Which occupied and virtual blocks of T1 and T2 matter: 6 electrons in 6 orbitals of the triplet [CH2]B=[N] with its C–H4 and C–H5 bonds stretched to 2.15 Å

The triplet CH₂BN (SMILES [CH2]B=[N]), with its C–H4 and C–H5 bonds stretched from 1.08 to 2.15 Å. It lies in the yz plane. Bond lengths in Å: B–N 1.26. We keep 6 electrons in 6 localized ROHF/cc-pVDZ orbitals of the triplet, and freeze the other 14. Filled in the mean field: 1 = σ(H4–C–H5), 2 = σ′(H4–C–H5). Half filled: 3 = πy(B–N), 4 = px(C). Empty: 5 = σ*(C–H4), 6 = σ*(C–H5).

H = Σ h_pq E_pq + ½ Σ (pq|rs)(E_pq E_rs − δ_qr E_ps), where E_pq = a_p†a_q + b_p†b_q, and a and b annihilate up and down electrons. Our bounds are for this finite model, defined by these rounded integrals, with h_pq = h_qp, (pq|rs) = (qp|rs) = (rs|pq) and all others zero. Repulsion integrals under 12 were replaced by their mean field. All energies are in millihartree.
h11 = −2206, h22 = −1819, h33 = −1414, h44 = −2072, h55 = −1790, h66 = −1790, h15 = −214, h16 = −214, h23 = 7, h25 = −232, h26 = 232, h56 = 58
(11|11) = 463, (11|22) = 345, (11|33) = 170, (11|44) = 413, (11|55) = 398, (11|66) = 398, (22|22) = 327, (22|33) = 174, (22|44) = 313, (22|55) = 347, (22|66) = 347, (33|33) = 545, (33|44) = 238, (33|55) = 171, (33|66) = 171, (44|44) = 516, (44|55) = 365, (44|66) = 365, (55|55) = 494, (55|66) = 298, (66|66) = 494
(12|12) = 81, (14|14) = 50, (15|15) = 81, (16|16) = 81, (25|25) = 99, (26|26) = 99, (45|45) = 17, (46|46) = 17, (56|56) = 24
(11|15) = 80, (11|16) = 80, (11|23) = 16, (11|25) = 54, (11|26) = −54, (11|56) = −13, (22|23) = 16, (22|25) = 14, (22|26) = −14, (33|15) = 13, (33|16) = 13, (33|23) = −42, (33|25) = 20, (33|26) = −20, (33|35) = 29, (33|36) = −29, (33|56) = −16, (44|15) = 87, (44|16) = 87, (44|25) = 90, (44|26) = −90, (44|56) = −47, (55|12) = 80, (55|13) = 14, (55|15) = 24, (55|16) = 43, (55|23) = 19, (55|25) = −30, (55|26) = −84, (55|35) = −25, (55|56) = −12, (66|12) = −80, (66|13) = −14, (66|15) = 43, (66|16) = 24, (66|23) = 19, (66|25) = 84, (66|26) = 30, (66|36) = 25, (66|56) = −12
(12|13) = 13, (12|25) = −43, (12|26) = −43, (14|45) = 18, (14|46) = 18, (15|16) = 30, (15|25) = 65, (15|26) = −22, (15|56) = −15, (16|25) = 22, (16|26) = −65, (16|56) = −15, (25|35) = 15, (25|56) = −31, (26|36) = 15, (26|56) = 31

We want the energy E of the lowest triplet to within 2, using only some blocks of the three-index conditions. A block takes each factor from one class of the mean field's orbitals: occupied (o), {1,2}; singly occupied (s), {3,4}; virtual (v), {5,6}. The variational 2-RDM (two-electron reduced density matrix) lower bound, or bootstrap, is a semidefinite program. Its unknowns are the one- and two-body moments (expectation values), and it minimizes ⟨H⟩ under conditions that the true state meets. The moments that it finds, the minimizer, need not be those of any state. They can be taken real, and averaged over spin rotations and the changes of orbitals' signs that leave H unchanged. For an open shell, averaging over rotations makes the program smaller but the bound weaker. We start with the sum rules ⟨N⟩ = 6, ⟨E_pq N⟩ = 6⟨E_pq⟩ and ⟨S²⟩ = 2, and with ⟨O†O⟩ ≥ 0 for every O that removes two electrons (the P condition), adds two (Q) or moves one (G). At each step we try further conditions, shortlist them, and from that list keep the cheapest that meets the target, or else the cheapest that gains at least three quarters as much as the best. A new block can be a matrix of its own, or share one with other blocks, which adds the entries between them. If it joins the last matrix that we kept, we count only the rise in cost.

For orbital 1, say, α1 = a1†a1, β1 = b1†b1, α1′ = 1 − α1, n1 = E11, m1 = 2 − n1, q1 = n1 − 1, S1 is its spin, and z1, s1 and d1 project on zero, single and double occupation. A configuration lists the number of electrons in each orbital. The upper bound comes from a trial state, here the lowest triplet eigenvector, at −7311.18. Its main configurations, with their weights rounded down, are 221100 78.2%, 111120 3.4%, 111102 3.4%, 201120 3.3%, 201102 3.3%, 121110 1.2%. Numbers are computed in floating point unless they are called proved. Proved bounds are rounded outwards. Unproved energies and gains can be off by 1 in their last digit, as we round them so that they add up. Working uses the printed numbers, an expectation value given without working uses the unrounded moments, and a 0 may be a small number rounded.

Step 1. P, Q and G give −7333.71, which leaves a gap of 22.53. We show a few of the moments, rounded, in units of 10⁻³. We mostly pick ones that differ a lot from the trial state's, or that a test below depends on.
moment | meaning | trial state | minimizer
d6 | σ*(C–H5) doubly occupied | 89 | 116
m1n5 | holes in σ(H4–C–H5) times electrons in σ*(C–H4) | 168 | 279
m1n6 | holes in σ(H4–C–H5) times electrons in σ*(C–H5) | 168 | 279
S2·S3 | spin correlation of σ′(H4–C–H5) and πy(B–N) | −6 | −96
S2·S4 | spin correlation of σ′(H4–C–H5) and px(C) | −17 | 56
S4·S6 | spin correlation of px(C) and σ*(C–H5) | −11 | 29
E52 | an electron from σ′(H4–C–H5) to σ*(C–H4) | 27 | 32
Against the trial state, the minimizer changes the terms of H that move no electrons by +31.9. Among the others, it saves most on moving an electron from σ′(H4–C–H5) to σ*(C–H4) (−6.9), then an electron from σ′(H4–C–H5) to σ*(C–H5) (−6.9), then two electrons from σ(H4–C–H5) and σ′(H4–C–H5) to σ*(C–H4) and σ*(C–H5) (−5.7).

To find the numbered tests, we scan thousands of simple three-index inequalities at the minimizer, and pick a few that it breaks, favouring short ones with a large estimated gain.

Erdahl's T1 condition is ⟨O†O + OO†⟩ ≥ 0 for any sum O of products of three annihilators. The three-body terms cancel.
(1) This tests the amplitude for moving an electron from σ(H4–C–H5) to σ*(C–H4) with the T1 operators u = a1b5a6, v = a1b1a6 and w = b1a5a6, writing (u,v) for ⟨u†v + vu†⟩.
(u,u) = ⟨α1β5α6 + α1′β5′α6′⟩ = ⟨½ m1 − ¼ m1n5 − ¼ m1n6 + ¼ n5n6 − ⅓ S1·S5 + ⅓ S1·S6 − ⅓ S5·S6⟩ = ½(209) − ¼(279) − ¼(279) + ¼(104) − ⅓(0) + ⅓(0) − ⅓(7) ≈ −11.3, which is already impossible
(v,v) = ⟨α1β1α6 + α1′β1′α6′⟩ = ⟨½ n6 + z1 − ½ m1n6⟩ = ½(275) + 72 − ½(279) = 70
(w,w) = ⟨β1α5α6 + β1′α5′α6′⟩ = ⟨½ m1 − ¼ m1n5 − ¼ m1n6 + ¼ n5n6 − ⅓ S1·S5 − ⅓ S1·S6 + ⅓ S5·S6⟩ = ½(209) − ¼(279) − ¼(279) + ¼(104) − ⅓(0) − ⅓(0) + ⅓(7) ≈ −6.7, which is already impossible
(u,v) = ⟨−b5†b1α1′ + b5†b1α6⟩ = ⟨−½ E51m1 + ⅓ E51n6 + ⅙ E61E56⟩ = −½(30) + ⅓(−23) + ⅙(−9) ≈ −24.2
(u,w) = ⟨−a1†b5†b1a5⟩ = ⟨⅔ S1·S5⟩ = ⅔(0) = 0
(v,w) = ⟨a5†a1β1′ − a5†a1α6⟩ = ⟨½ E51m1 − ⅙ E51n6 + ⅙ E61E56⟩ = ½(30) − ⅙(−23) + ⅙(−9) ≈ 17.3
For O = 2u + v − w, (O,O) = 4(−11.3) + 70 + (−6.7) + 4(−24.2) − 4(0) − 2(17.3) ≈ −113, which is impossible. The trial state gives 61.

T2 is like T1, but for products of a creator followed by two annihilators.
(2) This tests the amplitude for moving an electron from σ(H4–C–H5) to σ*(C–H5) with the T2 operators u = E64a6, v = n6a4 and w = E14a6.
(u,u) = ⟨n6 − d6 − 2 S4·S6⟩ = 275 − 116 − 2(29) = 101
(v,v) = ⟨n6 + 2 d6⟩ = 275 + 2(116) = 507
(w,w) = ⟨1 − ½ m1 − q4 − ½ n6 + ½ m1q4 + ½ m1n6 + ½ q4n6 − 2 S1·S4⟩ = 1000 − ½(209) − (−35) − ½(275) + ½(28) + ½(279) + ½(16) − 2(16) = 922.5
(u,v) = ⟨−½ n6 − d6⟩ = −½(275) − 116 = −253.5
(u,w) = ⟨E61 − ½ E61n6 + E41E64⟩ = −66 − ½(8) + (−173) = −243
(v,w) = ⟨−½ E61 − ½ E61n6 − ½ E41E64⟩ = −½(−66) − ½(8) − ½(−173) = 115.5
For O = 4u + 2v + w, (O,O) = 16(101) + 4(507) + 922.5 + 16(−253.5) + 8(−243) + 4(115.5) = −971.5, which is impossible. The trial state gives 524.

A condition's cost is its number of Lagrange multipliers: one for an equation or inequality, and r(r + 1)/2 for each spin block with r rows, which makes 2034 for P, Q and G. Its least eigenvalue is that of its matrix at the current minimizer, in the moments' units, with a row for each distinct product of operators. Its gain is the rise in the bound when we add it and solve again.
condition | cost | least eigenvalue | gain
T1 on ooo | 3 | 804 | 0.00
T1 on oos | 39 | 329 | 0.00
T1 on oov | 39 | 5.3 | 0.00
T1 on oss | 39 | −13 | 0.25
T1 on osv | 172 | −41 | 2.08
T1 on ovv | 39 | −16 | 0.88
T1 on sss | 3 | 3.3 | 0.00
T1 on ssv | 39 | 7.7 | 0.00
T1 on svv | 39 | 375 | 0.00
T1 on vvv | 3 | 748 | 0.00
T2 on o†oo | 39 | −0.29 | 0.00
T2 on o†os | 172 | −39 | 0.71
T2 on o†ov | 172 | −15 | 0.34
T2 on o†ss | 39 | 10 | 0.00
T2 on o†sv | 172 | 366 | 0.00
T2 on o†vv | 39 | 764 | 0.00
T2 on s†oo | 39 | 391 | 0.00
T2 on s†os | 172 | 3.7 | 0.00
T2 on s†ov | 172 | −32 | 1.34
T2 on s†ss | 39 | 14 | 0.00
T2 on s†sv | 172 | 20 | 0.00
T2 on s†vv | 39 | 325 | 0.00
T2 on v†oo | 39 | 785 | 0.00
T2 on v†os | 172 | 318 | 0.00
T2 on v†ov | 172 | 4.4 | 0.00
T2 on v†ss | 39 | −5.1 | 0.03
T2 on v†sv | 172 | −25 | 0.53
T2 on v†vv | 39 | 4.2 | 0.00
We keep T1 on osv, and the gap falls to 20.45.

Step 2.
moment | meaning | trial state | minimizer
q4 | excess electrons in px(C) | 0 | −26
m1m2 | holes in σ(H4–C–H5) times holes in σ′(H4–C–H5) | 107 | 251
m2q4 | holes in σ′(H4–C–H5) times excess electrons in px(C) | 0 | 56
S2·S3 | spin correlation of σ′(H4–C–H5) and πy(B–N) | −6 | −44
E52 | an electron from σ′(H4–C–H5) to σ*(C–H4) | 27 | 40

(3) This tests the amplitude for moving an electron from σ′(H4–C–H5) to σ*(C–H4) with the T1 operators u = a2a4b4 and v = a4b4a5.
(u,u) = ⟨α2α4β4 + α2′α4′β4′⟩ = ⟨½ + ½ q4 − ½ s4 − ½ m2q4⟩ = 500 + ½(−26) − ½(969) − ½(56) = −25.5, which is already impossible
(v,v) = ⟨α4β4α5 + α4′β4′α5′⟩ = ⟨½ − ½ q4 − ½ s4 + ½ q4n5⟩ = 500 − ½(−26) − ½(969) + ½(28) = 42.5
(u,v) = ⟨−a5†a2 + a5†a2α4 + a5†a2β4⟩ = ⟨½ E52q4⟩ = ½(−26) = −13
For O = 3u + v, (O,O) = 9(−25.5) + 42.5 + 6(−13) = −265, which is impossible. The trial state gives 0.

(4) This tests the amplitude for moving an electron from πy(B–N) to σ*(C–H4) with the T2 operators u = b5†a4b4, v = b6†a4b4 and w = b3†a4b4.
(u,u) = ⟨α4β4β5′ + α4′β4′β5⟩ = ⟨½ + ½ q4 − ½ s4 − ½ q4n5⟩ = 500 + ½(−26) − ½(969) − ½(28) = −11.5, which is already impossible
(v,v) = ⟨α4β4β6′ + α4′β4′β6⟩ = ⟨½ + ½ q4 − ½ s4 − ½ q4n6⟩ = 500 + ½(−26) − ½(969) − ½(28) = −11.5, which is already impossible
(w,w) = ⟨β3′α4β4 + β3α4′β4′⟩ = ⟨½ − ½ s4 − ½ q3q4⟩ = 500 − ½(969) − ½(−7) = 19
(u,v) = ⟨b6†b5 − b6†b5α4 − b6†b5β4⟩ = ⟨−½ E65q4⟩ = −½(−2) = 1
(u,w) = ⟨b5†b3 − b5†b3α4 − b5†b3β4⟩ = ⟨−½ E53q4⟩ = −½(27) = −13.5
(v,w) = ⟨b6†b3 − b6†b3α4 − b6†b3β4⟩ = ⟨−½ E63q4⟩ = −½(−27) = 13.5
For O = 2u − 2v + w, (O,O) = 4(−11.5) + 4(−11.5) + 19 − 8(1) + 4(−13.5) − 4(13.5) = −189, which is impossible. The trial state gives 0.

From here on we list a block on its own only if its least eigenvalue is negative, and among the six lowest for single blocks. We try only a few shared matrices: up to five that add a block to the last matrix that we kept and, from step 3, up to two that pair new blocks of the other type, T1 or T2. Where there are more to choose from, we compare their least eigenvalues, and favour low ones. We solve with 32 conditions, and list 11.
condition | cost | least eigenvalue | gain
T1 on oss | 39 | −26 | 0.65
T1 on ovv | 39 | −18 | 1.14
T2 on o†ov | 172 | −7.1 | 0.11
T2 on s†os | 172 | −11 | 0.11
T2 on s†sv | 172 | −5.7 | 0.05
T2 on v†ss | 39 | −13 | 0.36
T1 on osv and oos in one matrix | 183 | −36 | 2.63
T1 on osv and oss in one matrix | 183 | −30 | 2.33
T1 on osv and ovv in one matrix | 183 | −20 | 1.52
T1 on osv and ssv in one matrix | 183 | −20 | 0.89
T1 on osv and svv in one matrix | 183 | −19 | 2.88
The last addition has raised the gain of T1 on oss from 0.25 to 0.65. We keep T1 on osv and svv in one matrix, and the gap falls to 17.57.

Step 3.
moment | meaning | trial state | minimizer
s4 | px(C) singly occupied | 1000 | 961
m1m2 | holes in σ(H4–C–H5) times holes in σ′(H4–C–H5) | 107 | 247
m2q4 | holes in σ′(H4–C–H5) times excess electrons in px(C) | 0 | 82
q4n5 | excess electrons in px(C) times electrons in σ*(C–H4) | 0 | 36
E52 | an electron from σ′(H4–C–H5) to σ*(C–H4) | 27 | 50

(5) This tests the amplitude for moving an electron from πy(B–N) to σ*(C–H4) with the T2 operators u = b5†a4b4, v = b2†a4b4 and w = b3†a4b4.
(u,u) = ⟨α4β4β5′ + α4′β4′β5⟩ = ⟨½ + ½ q4 − ½ s4 − ½ q4n5⟩ = 500 + ½(−31) − ½(961) − ½(36) = −14, which is already impossible
(v,v) = ⟨β2′α4β4 + β2α4′β4′⟩ = ⟨½ − ½ q4 − ½ s4 + ½ m2q4⟩ = 500 − ½(−31) − ½(961) + ½(82) = 76
(w,w) = ⟨β3′α4β4 + β3α4′β4′⟩ = ⟨½ − ½ s4 − ½ q3q4⟩ = 500 − ½(961) − ½(−16) = 27.5
(u,v) = ⟨b5†b2 − b5†b2α4 − b5†b2β4⟩ = ⟨−½ E52q4⟩ = −½(−30) = 15
(u,w) = ⟨b5†b3 − b5†b3α4 − b5†b3β4⟩ = ⟨−½ E53q4⟩ = −½(32) = −16
(v,w) = ⟨b3†b2 − b3†b2α4 − b3†b2β4⟩ = ⟨−½ E32q4⟩ = −½(−6) = 3
For O = 4u − v + w, (O,O) = 16(−14) + 76 + 27.5 − 8(15) + 8(−16) − 2(3) = −374.5, which is impossible. The trial state gives 0.

(6) This tests the amplitude for moving an electron from σ′(H4–C–H5) to σ*(C–H5) with the T1 operators u = a2a4b4 and v = a4b4a6.
(u,u) = ⟨α2α4β4 + α2′α4′β4′⟩ = ⟨½ + ½ q4 − ½ s4 − ½ m2q4⟩ = 500 + ½(−31) − ½(961) − ½(82) = −37, which is already impossible
(v,v) = ⟨α4β4α6 + α4′β4′α6′⟩ = ⟨½ − ½ q4 − ½ s4 + ½ q4n6⟩ = 500 − ½(−31) − ½(961) + ½(36) = 53
(u,v) = ⟨−a6†a2 + a6†a2α4 + a6†a2β4⟩ = ⟨½ E62q4⟩ = ½(30) = 15
For O = 4u − v, (O,O) = 16(−37) + 53 − 8(15) = −659, which is impossible. The trial state gives 0.

We solve with 33 conditions, and list 13.
condition | cost | least eigenvalue | gain
T1 on oss | 39 | −38 | 0.75
T1 on ovv | 39 | −18 | 1.21
T2 on o†ss | 39 | −6.1 | 0.03
T2 on s†os | 172 | −21 | 0.29
T2 on s†sv | 172 | −7.4 | 0.07
T2 on v†ss | 39 | −15 | 0.44
T1 on osv, svv and oos in one matrix | 251 | −26 | 1.76
T1 on osv, svv and oov in one matrix | 251 | −12 | 0.35
T1 on osv, svv and oss in one matrix | 251 | −39 | 2.75
T1 on osv, svv and ovv in one matrix | 251 | −21 | 1.79
T1 on osv, svv and ssv in one matrix | 251 | −24 | 1.31
T2 on o†ss and v†ss in one matrix | 146 | −35 | 1.25
T2 on s†os and s†sv in one matrix | 664 | −29 | 0.53
We keep T1 on osv, svv and oss in one matrix, and the gap falls to 14.82.

Step 4.
moment | meaning | trial state | minimizer
q3 | excess electrons in πy(B–N) | −3 | 8
q4 | excess electrons in px(C) | 0 | −35
s4 | px(C) singly occupied | 1000 | 959
E52 | an electron from σ′(H4–C–H5) to σ*(C–H4) | 27 | 46
E32m1 | an electron from σ′(H4–C–H5) to πy(B–N), times holes in σ(H4–C–H5) | −5 | 57
Against the trial state, the minimizer changes the terms of H that move no electrons by +19.1. Among the others, it saves most on moving an electron from σ′(H4–C–H5) to σ*(C–H4) (−6.4), then an electron from σ′(H4–C–H5) to σ*(C–H5) (−6.4), then two electrons from σ(H4–C–H5) and σ′(H4–C–H5) to σ*(C–H4) and σ*(C–H5) (−6.0).

(7) This tests the amplitude for moving an electron from σ′(H4–C–H5) to πy(B–N) with the T2 operators u = b1†a3b3, v = b1†a2b3 and w = b1†b2a3.
(u,u) = ⟨β1′α3β3 + β1α3′β3′⟩ = ⟨½ − ½ q3 − ½ s3 + ½ m1q3⟩ = 1
(v,v) = ⟨β1′α2β3 + β1α2′β3′⟩ = ⟨¼ m1 + ¼ m2 − ¼ m1m2 + ¼ m1q3 − ¼ m2q3 + ⅓ S1·S2 − ⅓ S1·S3 − ⅓ S2·S3⟩ = 64
(w,w) = ⟨β1′β2α3 + β1β2′α3′⟩ = ⟨¼ m1 + ¼ m2 − ¼ m1m2 + ¼ m1q3 − ¼ m2q3 − ⅓ S1·S2 + ⅓ S1·S3 − ⅓ S2·S3⟩ = 99
(u,v) = ⟨−a3†a2 + a3†a2β1′ + a3†a2β3⟩ = ⟨−½ E32 + ½ E32n3 + ⅓ E32m1 − ⅙ E31E12⟩ = 23
(u,w) = ⟨b3†b2 − b3†b2β1′ − b3†b2α3⟩ = ⟨½ E32 − ½ E32n3 − ⅙ E32m1 − ⅙ E31E12⟩ = −28
(v,w) = ⟨−a2†b3†b2a3⟩ = ⟨⅔ S2·S3⟩ = −3
For O = 5u − v + w, (O,O) = 25(1) + 64 + 99 − 10(23) + 10(−28) − 2(−3) = −316, which is impossible. The trial state gives 55.

We solve with 32 conditions, and list 13.
condition | cost | least eigenvalue | gain
T1 on ovv | 39 | −15 | 0.38
T1 on sss | 3 | −2.8 | 0.09
T2 on o†ov | 172 | −4.0 | 0.02
T2 on o†ss | 39 | −4.4 | 0.05
T2 on v†ov | 172 | −4.1 | 0.03
T2 on v†vv | 39 | −5.9 | 0.04
T1 on osv, svv, oss and oos in one matrix | 319 | −14 | 1.49
T1 on osv, svv, oss and oov in one matrix | 319 | −24 | 1.57
T1 on osv, svv, oss and ovv in one matrix | 319 | −18 | 0.98
T1 on osv, svv, oss and sss in one matrix | 67 | −13 | 0.46
T1 on osv, svv, oss and ssv in one matrix | 319 | −27 | 2.56
T2 on v†ov and v†vv in one matrix | 355 | −19 | 0.44
T2 on v†oo and v†vv in one matrix | 146 | −18 | 0.24
We keep T1 on osv, svv, oss and ssv in one matrix, and the gap falls to 12.26.

Step 5.
moment | meaning | trial state | minimizer
m2 | holes in σ′(H4–C–H5) | 250 | 307
s4 | px(C) singly occupied | 1000 | 971
m1n6 | holes in σ(H4–C–H5) times electrons in σ*(C–H5) | 168 | 215
S5·S6 | spin correlation of σ*(C–H4) and σ*(C–H5) | −6 | 10
E51E62 | electrons from σ(H4–C–H5) to σ*(C–H4) and from σ′(H4–C–H5) to σ*(C–H5) | 83 | 145

(8) This tests the amplitude for moving an electron from σ(H4–C–H5) to σ*(C–H4) with the T1 operators u = a1b5a6, v = a1a5b6 and w = a1b1a6.
(u,u) = ⟨α1β5α6 + α1′β5′α6′⟩ = ⟨½ m1 − ¼ m1n5 − ¼ m1n6 + ¼ n5n6 − ⅓ S1·S5 + ⅓ S1·S6 − ⅓ S5·S6⟩ = ½(172) − ¼(215) − ¼(215) + ¼(92) − ⅓(1) + ⅓(1) − ⅓(10) ≈ −1.8, which is already impossible
(v,v) = ⟨α1α5β6 + α1′α5′β6′⟩ = ⟨½ m1 − ¼ m1n5 − ¼ m1n6 + ¼ n5n6 + ⅓ S1·S5 − ⅓ S1·S6 − ⅓ S5·S6⟩ = ½(172) − ¼(215) − ¼(215) + ¼(92) + ⅓(1) − ⅓(1) − ⅓(10) ≈ −1.8, which is already impossible
(w,w) = ⟨α1β1α6 + α1′β1′α6′⟩ = ⟨½ n6 + z1 − ½ m1n6⟩ = ½(251) + 49 − ½(215) = 67
(u,v) = ⟨−a5†b6†b5a6⟩ = ⟨⅔ S5·S6⟩ = ⅔(10) ≈ 6.7
(u,w) = ⟨−b5†b1α1′ + b5†b1α6⟩ = ⟨−½ E51m1 + ⅓ E51n6 + ⅙ E61E56⟩ = −½(24) + ⅓(−20) + ⅙(−9) ≈ −20.2
(v,w) = ⟨−a5†b6†b1a6⟩ = ⟨−⅙ E51n6 − ⅓ E61E56⟩ = −⅙(−20) − ⅓(−9) ≈ 6.3
For O = 3u − 2v + w, (O,O) = 9(−1.8) + 4(−1.8) + 67 − 12(6.7) + 6(−20.2) − 4(6.3) ≈ −183, which is impossible. The trial state gives 206.

We solve with 31 conditions, and list 12.
condition | cost | least eigenvalue | gain
T1 on oov | 39 | −8.2 | 0.12
T1 on ovv | 39 | −11 | 0.38
T2 on o†ov | 172 | −7.6 | 0.08
T2 on v†ov | 172 | −3.0 | 0.02
T2 on v†vv | 39 | −2.5 | 0.01
T1 on osv, svv, oss, ssv and oos in one matrix | 387 | −15 | 1.53
T1 on osv, svv, oss, ssv and oov in one matrix | 387 | −17 | 1.30
T1 on osv, svv, oss, ssv and ovv in one matrix | 387 | −13 | 0.72
T1 on osv, svv, oss, ssv and sss in one matrix | 83 | −6.0 | 0.11
T1 on osv, svv, oss, ssv and vvv in one matrix | 83 | −0.27 | 0.01
T2 on v†ov and v†vv in one matrix | 355 | −19 | 0.46
T2 on o†ov and v†ov in one matrix | 664 | −15 | 0.52
We keep T1 on osv, svv, oss, ssv and oos in one matrix, and the gap falls to 10.73.

Step 6. The unit is now 10⁻⁴.
moment | meaning | trial state | minimizer
q4 | excess electrons in px(C) | 0 | −305
s4 | px(C) singly occupied | 10000 | 9668
m1n5 | holes in σ(H4–C–H5) times electrons in σ*(C–H4) | 1676 | 2170
S5·S6 | spin correlation of σ*(C–H4) and σ*(C–H5) | −56 | 116
E51E62 | electrons from σ(H4–C–H5) to σ*(C–H4) and from σ′(H4–C–H5) to σ*(C–H5) | 831 | 1457

(9) This tests the amplitude for moving an electron from σ(H4–C–H5) to σ*(C–H5) with the T1 operators u = a1a5b6, v = a1b5a6 and w = a1b1a5.
(u,u) = ⟨α1α5β6 + α1′α5′β6′⟩ = ⟨½ m1 − ¼ m1n5 − ¼ m1n6 + ¼ n5n6 + ⅓ S1·S5 − ⅓ S1·S6 − ⅓ S5·S6⟩ = −24, which is already impossible
(v,v) = ⟨α1β5α6 + α1′β5′α6′⟩ = ⟨½ m1 − ¼ m1n5 − ¼ m1n6 + ¼ n5n6 − ⅓ S1·S5 + ⅓ S1·S6 − ⅓ S5·S6⟩ = −24, which is already impossible
(w,w) = ⟨α1β1α5 + α1′β1′α5′⟩ = ⟨½ n5 + z1 − ½ m1n5⟩ = 695
(u,v) = ⟨−a5†b6†b5a6⟩ = ⟨⅔ S5·S6⟩ = 77
(u,w) = ⟨b6†b1α1′ − b6†b1α5⟩ = ⟨½ E61m1 − ⅓ E61n5 − ⅙ E51E65⟩ = 207
(v,w) = ⟨a6†b5†b1a5⟩ = ⟨⅙ E61n5 + ⅓ E51E65⟩ = −78
For O = 3u − 2v − w, (O,O) = 9(−24) + 4(−24) + 695 − 12(77) − 6(207) + 4(−78) = −2095, which is impossible. The trial state gives 2065.

We solve with 30 conditions, and list 13.
condition | cost | least eigenvalue | gain
T1 on oov | 39 | −98 | 0.14
T1 on ovv | 39 | −135 | 0.48
T2 on o†oo | 39 | −7.9 | 0.00
T2 on o†ov | 172 | −97 | 0.10
T2 on v†ov | 172 | −77 | 0.09
T2 on v†vv | 39 | −55 | 0.05
T1 on osv, svv, oss, ssv, oos and ooo in one matrix | 99 | −3.5 | 0.02
T1 on osv, svv, oss, ssv, oos and oov in one matrix | 455 | −209 | 1.48
T1 on osv, svv, oss, ssv, oos and ovv in one matrix | 455 | −147 | 0.99
T1 on osv, svv, oss, ssv, oos and sss in one matrix | 99 | −78 | 0.19
T1 on osv, svv, oss, ssv, oos and vvv in one matrix | 99 | −4.2 | 0.02
T2 on v†ov and v†vv in one matrix | 355 | −228 | 0.57
T2 on o†vv and v†ov in one matrix | 355 | −193 | 0.59
We keep T1 on osv, svv, oss, ssv, oos and oov in one matrix, and the gap falls to 9.25.

Step 7.
moment | meaning | trial state | minimizer
s4 | px(C) singly occupied | 10000 | 9794
m1n5 | holes in σ(H4–C–H5) times electrons in σ*(C–H4) | 1676 | 2040
S2·S4 | spin correlation of σ′(H4–C–H5) and px(C) | −168 | −27
S5·S6 | spin correlation of σ*(C–H4) and σ*(C–H5) | −56 | 87
E51E62 | electrons from σ(H4–C–H5) to σ*(C–H4) and from σ′(H4–C–H5) to σ*(C–H5) | 831 | 1472
Against the trial state, the minimizer changes the terms of H that move no electrons by +11.3. Among the others, it saves most on moving two electrons from σ(H4–C–H5) and σ′(H4–C–H5) to σ*(C–H4) and σ*(C–H5) (−5.6), then an electron from σ′(H4–C–H5) to σ*(C–H4) (−2.3), then an electron from σ′(H4–C–H5) to σ*(C–H5) (−2.3).

(10) This tests the amplitude for moving two electrons from σ′(H4–C–H5) to σ*(C–H4) and σ*(C–H5) with the T1 operators u = a1a5b6, v = a1b5a6 and w = a1a2b2.
(u,u) = ⟨α1α5β6 + α1′α5′β6′⟩ = ⟨½ m1 − ¼ m1n5 − ¼ m1n6 + ¼ n5n6 + ⅓ S1·S5 − ⅓ S1·S6 − ⅓ S5·S6⟩ = 21
(v,v) = ⟨α1β5α6 + α1′β5′α6′⟩ = ⟨½ m1 − ¼ m1n5 − ¼ m1n6 + ¼ n5n6 − ⅓ S1·S5 + ⅓ S1·S6 − ⅓ S5·S6⟩ = 21
(w,w) = ⟨α1α2β2 + α1′α2′β2′⟩ = ⟨1 − ½ m1 − m2 + z2 + ½ m1m2⟩ = 7724
(u,v) = ⟨−a5†b6†b5a6⟩ = ⟨⅔ S5·S6⟩ = 58
(u,w) = ⟨a5†b6†b2a2⟩ = ⟨½ E52E62⟩ = −413
(v,w) = ⟨−a6†b5†b2a2⟩ = ⟨−½ E52E62⟩ = 413
For O = 8u − 8v + w, (O,O) = 64(21) + 64(21) + 7724 − 128(58) + 16(−413) − 16(413) = −10228, which is impossible. The trial state gives 15132.

We solve with 28 conditions, and list 7.
condition | cost | least eigenvalue | gain
T1 on ovv | 39 | −75 | 0.15
T1 on osv, svv, oss, ssv, oos, oov and ooo in one matrix | 115 | −11 | 0.07
T1 on osv, svv, oss, ssv, oos, oov and ovv in one matrix | 523 | −161 | 1.99
T1 on osv, svv, oss, ssv, oos, oov and sss in one matrix | 115 | −36 | 0.07
T1 on osv, svv, oss, ssv, oos, oov and vvv in one matrix | 115 | −117 | 0.63
T2 on v†ov and v†vv in one matrix | 355 | −136 | 0.26
T2 on v†oo and v†vv in one matrix | 146 | −112 | 0.10
We keep T1 on osv, svv, oss, ssv, oos, oov and ovv in one matrix, and the gap falls to 7.26.

We stop here, at our limit of seven steps.

T2′ extends T2 by letting each of its two squares add its own single annihilators, on any of the same orbitals, to O.
These seven additions cost 2290, and fall short of the target. For comparison, P, Q and G would leave 3.78 with all of T1 at a cost of 2695, or 1.74 with all of T2′ at a cost of 30201.

For the member of the multiplet with Sz = S, which S₊ annihilates, instead of the average over rotations, P, Q and G alone would cost 5772 and leave an energy gap of 6.76.

For the conditions that we kept, the Lagrange multipliers write H as a constant plus terms with nonnegative expectation values (a sum-of-squares certificate, too long to print). Rounding them and the trial state, checking in exact arithmetic and rounding the result outwards proves −7318.44 ≤ E ≤ −7311.18.
Evaluating the certificate in the trial state shows where the remaining gap is, rounded so as to add up: 0.38 in P, 0.26 in Q, 2.11 in G and 4.51 in T1 on osv, svv, oss, ssv, oos, oov and ovv in one matrix.